Temple's bound for an excited level of HeH₇⁸⁺ as a centred hexagonal pyramid

Nucleus 1 (charge 1) is at (0,0,0); nuclei 2–7 (charge 1) are at height z = 0, 2 from the z axis, at azimuths 0°, 60°, …, 300°; nucleus 8 (charge 2) is at (0,0,1.6). They are held fixed. An electron in ℝ³, at distances r₁, …, r₈ from them, has H = −½Δ − 1/r₁ − … − 1/r₇ − 2/r₈ in atomic units. We enclose the lowest level E that transforms like sin 3φ (φ is the azimuth) under C₆v, about the centroid, from a trial function's mean ⟨H⟩ and variance σ².

Bounds are rounded outwards (lower ones down, upper ones up), and gaps come from the printed numbers. Each basis's ⟨H⟩ and Eckart's numerator are rounded up, and ρ and Eckart's denominator down.

The point group C₆v makes the sites within {2–7} equivalent. The distances, which the sums use unrounded, are
site | to 1 | to 2 | to 3 | to 4 | to 5 | to 6 | to 7 | to 8 | others' charge/distance, summed
1 | 0 | 2 | 2 | 2 | 2 | 2 | 2 | 1.6 | 4.25
2 | 2 | 0 | 2 | 3.46 | 4 | 3.46 | 2 | 2.56 | 3.11
8 | 1.6 | 2.56 | 2.56 | 2.56 | 2.56 | 2.56 | 2.56 | 0 | 2.97

All trial functions below have E's symmetry. If ρ is at most the next level of that symmetry, then ⟨(H−E)(H−ρ)⟩ ≥ 0, so E ≥ ⟨H⟩ − σ²/(ρ − ⟨H⟩) once ⟨H⟩ < ρ. Birman–Schwinger with N Sturmian shells on each of the 8 sites and a bounded tail certifies these floors under the first three such levels:
N | lowest | second | third | time
2 | −5.13 | −4.51 | −4.51 | 10 ms
4 | −2.67 | −2.07 | −2.01 | 50 ms
6 | −2.30 | −1.60 | −1.53 | 50 ms
8 | −2.26 | −1.55 | −1.46 | 60 ms
12 | −2.26 | −1.54 | −1.45 | 0.3 s
18 | −2.253 | −1.536 | −1.441 | 2.9 s
So take ρ = −1.54.

Now give each site Gaussians with exponents 0.03×2.5ʲ, j = 0–16 for p, 0–7 for d and 2–5 for f, and keep their combinations of that symmetry; the interval integrals take 19 s. Temple uses the Ritz vector, and Lehmann's bound is Temple's maximized over the basis, which grows in j or in angular momentum, whichever gives the smaller σ². The split is the percentage of σ² within 0.06 of a site, from 0.06 to 0.6, and beyond 0.6 (uncertified).
basis | size | ⟨H⟩ | σ² ≤ | split | Temple | Lehmann | its gap/(−E)
p, j≤4 | 5 | −2.2221 | 0.0613 | <1/22/78 | −2.312 | −2.290 | 3.0%
pd, j≤4 | 15 | −2.2480 | 0.0303 | 1/57/42 | −2.291 | −2.282 | 1.5%
pd, j≤6 | 21 | −2.2495 | 0.0125 | 1/14/85 | −2.268 | −2.262 | 0.55%
pdf, j≤6 | 41 | −2.25266 | 0.00219 | 7/57/36 | −2.2558 | −2.2556 | 0.13%
pdf, j≤8 | 45 | −2.25267 | 0.000869 | 7/8/85 | −2.2539 | −2.2538 | 0.050%
pdf, j≤11 | 48 | −2.252675 | 0.000772 | <1/5/95 | −2.25376 | −2.25358 | 0.040%
pdf, j≤16 | 53 | −2.252675 | 0.000770 | <1/5/95 | −2.25376 | −2.25358 | 0.040%
In the last row Temple's bound is 0.000770/0.713 ≈ 0.0011 under ⟨H⟩, and doesn't beat the Sturmian floor −2.253.

Raising the top exponent from 7.3 to 46 divides σ² by 2.5 and lifts Temple's bound by 0.0019, while the unrounded ⟨H⟩ moves by 1×10⁻⁵. In the row pd, j≤6, Lehmann's vector cuts Temple's error, measured from −2.252675, 1.6-fold although only 96% of it is the wanted state; 3% is the last row's second Ritz state, at −1.53.

Leaving out some of the 53 functions moves the two unrounded bounds as follows:
left out | ⟨H⟩ rises by | Lehmann falls by
j>8 | 1.2×10⁻⁷ | 0.00014
exponents up to 0.075 | 9.8×10⁻⁶ | 2.3×10⁻⁵
d | 0.0042 | 0.0020
f | 0.0031 | 0.0059
those on {1} | 3.7×10⁻⁵ | 0.00050
those on {2–7} | 0.032 | 0.074
those on {8} | 0.00024 | 0.00064

The second level's floor from N = 2, −4.51, is under E itself and can't serve as ρ. With ρ = −2.07 from N = 4, Temple's last gap would be 0.0042 in place of 0.0011. Lehmann's method with two levels under ρ = −1.45 gives E ≥ −2.25342. Its floor for the second level of this symmetry is no better than the Sturmian one, which, with the second Ritz value, puts that level in [−1.5360, −1.5348], which is [0.7166, 0.7182] above E. By Eckart's inequality, at most (⟨H⟩ − E)/(ρ − E) ≤ 0.00033/0.713 ≤ 0.00047 of the last Ritz vector's squared norm lies outside the true state. Altogether −2.253 ≤ E ≤ −2.252675.